Boundary terms in a cluster bound for the spinless t–V model on the chain at n = 1/3

Spinless fermions move on an infinite one-dimensional lattice. The bonds are j–(j+1). Each site has two bonds.

  H = Σ_bonds [−t T_ij + V n_i n_j],

with T_ij = c†_i c_j + h.c. and n_i = c†_i c_i. Here t = 1 and V = 2. There are n = 1/3 fermions per site, and e is the ground-state energy per site.

Take 9 consecutive sites, numbered 1 to 9. Which equalities between the means of equivalent operators raise its lower bound on e most, starting from equal weights?

Bounds are rounded outwards (lower ones down, upper ones up). Gaps and percentages come from the printed numbers.

Averaging a ground state over the lattice's symmetries keeps its energy and gives equivalent terms equal means. So if a cluster operator h has the same total coefficient, for each type of term, as one cell of H − μ Σ n_i, then e − (1/3)μ = ⟨h⟩, which is at least the lowest level λ of h over all sectors of particle number. Each bound has its own best μ, and a cluster's means refer to a mixture of the lowest states of h with the right density. The cluster has the bonds 12 23 34 45 56 67 78 89. Equal weights give
  h = −0.125(T_12 + T_23 + T_34 + T_45 + T_56 + T_67 + T_78 + T_89) + 0.25(n_1 n_2 + n_2 n_3 + n_3 n_4 + n_4 n_5 + n_5 n_6 + n_6 n_7 + n_7 n_8 + n_8 n_9) − μ[(1/9)(n_1 + n_2 + n_3 + n_4 + n_5 + n_6 + n_7 + n_8 + n_9)],
and e ≥ −0.5504 at μ ≈ 0.00. The largest sector has 126 states. Some of the means that should agree are (uncertified)
  T_12 0.719, T_23 0.609, T_34 0.335, T_45 0.626;
  n_1 n_2 0.001, n_2 n_3 0.012, n_3 n_4 0.020, n_4 n_5 0.010;
  n_1 0.288, n_2 0.466, n_3 0.252, n_4 0.279, n_5 0.431.

Upper bounds come from trial states. Uncorrelated sites, filled at random, have energy 2/9. A Hartree–Fock state in a tripled cell (densities that differ by up to 0.20 on equivalent sites) gives e ≤ −0.4842. A matrix-product state of bond dimension 16 gives e ≤ −0.5028. A gap is the distance from a lower bound to −0.5028, relative to the energy 2/9 + 0.5028 ≈ 0.7250 gained over the uncorrelated sites.

If operators F and G are equivalent in the lattice, a multiple of F − G may be added to h, and the best one forces ⟨F⟩ = ⟨G⟩. Below, operators are averaged over the permutations generated by (1 9)(2 8)(3 7)(4 6). For the five types of operator whose means disagree most, among simple ones on up to three orbitals, imposing just the most violated relation gives
  T_12 − T_34, with mean 0.384: e ≥ −0.5339;
  T_13 − T_24, with mean 0.249: e ≥ −0.5390;
  n_2 T_45 − n_4 T_67, with mean 0.226: e ≥ −0.5372;
  n_2 − n_3, with mean 0.214: e ≥ −0.5405;
  n_5 T_12 − n_3 T_67, with mean 0.211: e ≥ −0.5409.
Each step below makes such trials and keeps the best, reoptimizing all coefficients.
step | F | G | ⟨F⟩, ⟨G⟩ before | both after | lower bound | its rise as a share of the starting gap
1 | T_12 | T_34 | 0.719, 0.335 | 0.552 | −0.5339 | 35%
2 | T_27 | T_16 | −0.061, −0.222 | −0.133 | −0.5286 | 11%
3 | T_14 | T_25 | 0.049, −0.137 | −0.022 | −0.5233 | 11%
4 | n_2 | n_1 | 0.381, 0.266 | 0.328 | −0.5209 | 5.0%
5 | n_3 | n_5 | 0.352, 0.311 | 0.344 | −0.5204 | 1.1%
6 | n_5 T_13 | n_2 T_46 | 0.146, 0.116 | 0.130 | −0.5198 | 1.3%
7 | n_4 T_56 | n_1 T_23 | 0.082, 0.060 | 0.072 | −0.5193 | 1.1%
8 | T_28 | T_17 | 0.022, −0.014 | 0.003 | −0.5191 | 0.4%
9 | n_2 T_48 | n_3 T_59 | −0.062, −0.071 | −0.066 | −0.5190 | 0.2%

Steps 2, 3, 6, 7, 8 and 9 bring in operators that h did not contain. Rounded to three decimals, the final certificate, at μ = −0.465, adds to h
  0.088(T_12 − T_34) + 0.046(T_27 − T_16) + 0.039(T_14 − T_25) + 0.053(n_2 − n_1) + 0.052(n_3 − n_5) + 0.034(n_5 T_13 − n_2 T_46) + 0.053(n_4 T_56 − n_1 T_23) + 0.015(T_28 − T_17) + 0.018(n_2 T_48 − n_3 T_59).
With 0, 1, 2, … fermions the lowest levels are about 0.00, −0.22, −0.355, −0.364, −0.360, −0.19, 0.29, 0.84, 1.65, 2.46. The proved minimum gives e ≥ −0.3640 − 0.465 × 1/3 = −0.5190.

Optimizing the weights of H's terms imposes 10 relations and gives −0.5189. Whole families add to that:
family | more relations | lower bound | share of that gap closed
+ n_k n_i n_j | 28 | −0.5188 | 0.6%
+ n_i n_j | 9 | −0.5188 | 0.6%
+ T_ij | 9 | −0.5188 | 0.6%
+ the families on up to two orbitals together | 18 | −0.5188 | 0.6%
+ the families on up to three orbitals together | 130 | −0.5188 | 0.6%
The single families' largest mismatches at the optimized weights are n_2 n_4 n_8 0.033 against n_1 n_3 n_7 0.032; n_2 n_8 0.130 against n_1 n_7 0.128; T_26 −0.174 against T_15 −0.175.
The last row includes 84 relations from families that were not tried alone. The last row took 0.7 s from a warm start, and the nine chosen relations reach 99.4% of its gain over their starting point.

The gap 0.0160 of the best bound splits among the terms of H by the difference of their uncertified means:
term | coefficient per site | mean in the bound | in the best trial state | part of the gap
T_ij | −1 | 0.5482 | 0.5352 | 0.0130
n_i n_j | 2 | 0.0147 | 0.0162 | 0.0030

Result: −0.5188 ≤ e ≤ −0.5028, a gap of 2.2%. The lower bound comes from adding the family n_k n_i n_j, by a separate certificate that is not shown. The best mean-field energy found, −0.4842, is too high by 0.0186 to 0.0346.